Random springs in a harmonic triangular bilayer: the zero-point energy

Atoms of mass 1 on the infinite triangular bilayer (one layer directly above the other) have one displacement x each. A site has 6 in-plane bonds and 1 interlayer bond. A bond costs ½K(x_i − x_j)², with K = 2 (in-plane) and 1 (interlayer), and each site has a tether 4x². Independently, with probability 1/4, each in-plane bond has its stiffness multiplied by 3.
Bound the quantum ground-state energy per atom, e, with ħ = 1.

Bounds and ranges, including those in percent, are rounded outwards (lower ends down, upper ends up). Gaps and other percentages come from the printed bounds.

Let ξ = 1 or 3 be the factor on an in-plane bond's stiffness, so that ξ_k = ⟨ξᵏ⟩ = 3/2, 3, 15/2, 21. With D the force-constant matrix in mass-weighted coordinates, e = ½ tr √D per atom. This is 2.272505 to 2.272506 if every ξ = 1, and 3.296157 to 3.296158 if every ξ = 3. It is jointly concave in the ξ's and, as a trace norm, jointly convex in their square roots. By Jensen's inequality, the uniform crystal with ξ = 3/2 gives e ≤ 2.5686, and that with ξ = 1.399 ≤ ⟨√ξ⟩² gives e ≥ 2.5117. Raising one ξ lowers D^(−1/2), and with it the slope of e in any other, so e is also concave in the probability. Two pure domains thus give e ≥ 3/4 × 2.272505 + 1/4 × 3.296157 ≥ 2.5284.

At most μ₀ = 1 mode per atom can have ω > 0. The moments μ_k = tr Dᵏ per atom are sums over closed walks on the springs. Staying on one has the weight K(1/m_i + 1/m_j), and stepping to another at the same atom ±K/m (a tether is a spring with one end fixed). Using one in-plane bond j times brings a factor ξ_j:
μ₁ = 9 + 12ξ₁ = 27
μ₂ = 82 + 216ξ₁ + 48ξ₂ + 120ξ₁² = 820
μ₃ = 756 + 2952ξ₁ + 1296ξ₂ + 3240ξ₁² + 192ξ₃ + 1440ξ₁ξ₂ + 864ξ₁³ = 27198
μ₄ = 7048 + 36288ξ₁ + 23520ξ₂ + 59136ξ₁² + 6912ξ₃ + 51840ξ₁ξ₂ + 31104ξ₁³ + 768ξ₄ + 7680ξ₁ξ₃ + 4320ξ₂² + 22464ξ₁²ξ₂ + 3072ξ₁⁴ = 963784

Now 2e sums ω over the modes, and μ_k sums ω²ᵏ. By Hölder's inequality, e ≤ ½√(μ₀μ₁) ≤ 2.5981 and e ≥ ½√(μ₁³/μ₂) ≥ 2.4496. Polynomials that are nonnegative for ω ≥ 0 and have no odd power beyond ω, summed over the modes, do better:
(ω − 4)²(ω − 6)²(ω² + 20ω + 124) = ω⁶ − 128ω⁴ + 9328ω² − 48000ω + 71424 ≥ 0, so 96000e ≤ 71424μ₀ + 9328μ₁ − 128μ₂ + μ₃, or e ≤ 2.5575.
ω(ω − 5)²(ω − 6)²(151ω³ + 3322ω² + 26431ω + 79860) = 151ω⁸ − 19322ω⁶ + 970471ω⁴ − 28919700ω² + 71874000ω ≥ 0, so 143748000e ≥ 28919700μ₁ − 970471μ₂ + 19322μ₃ − 151μ₄, or e ≥ 2.5394.

Such polynomials with n double roots need the moments up to μ_2n, and the best roots are Gauss nodes. The moments are exact, from an expansion in the fluctuations of ξ with the listed number of terms.
n | μ_2n/μ_(2n−1) | terms | e ≥ | e ≤ | gap/upper bound | seconds from n − 1 to n
2 | 35.4 | 239 | 2.5423 | 2.5572 | 0.58% | 0.004
3 | 38.8 | 2797 | 2.55278 | 2.55497 | 0.086% | 0.01
4 | 41.0 | 30995 | 2.55442 | 2.55477 | 0.014% | 0.1
5 | 42.6 | 335452 | 2.554680 | 2.554743 | 0.0025% | 2
6 | 43.8 | 3578465 | 2.554727 | 2.554740 | 0.00051% | 31
In all, 2.554727 ≤ e ≤ 2.554740.

The random mixture lies 1.040% to 1.042% above two pure domains. At other probabilities, with n = 5:
probability | μ₁ | μ₂ | e ≥ | e ≤ | excess over domains
0.1 | 23.4 | 600.4 | 2.387758 | 2.387792 | 0.542% to 0.545%
0.5 | 33 | 1234 | 2.817996 | 2.818087 | 1.209% to 1.213%
0.75 | 39 | 1708 | 3.064454 | 3.064560 | 0.796% to 0.800%
0.9 | 42.6 | 2021.2 | 3.205073 | 3.205185 | 0.353% to 0.357%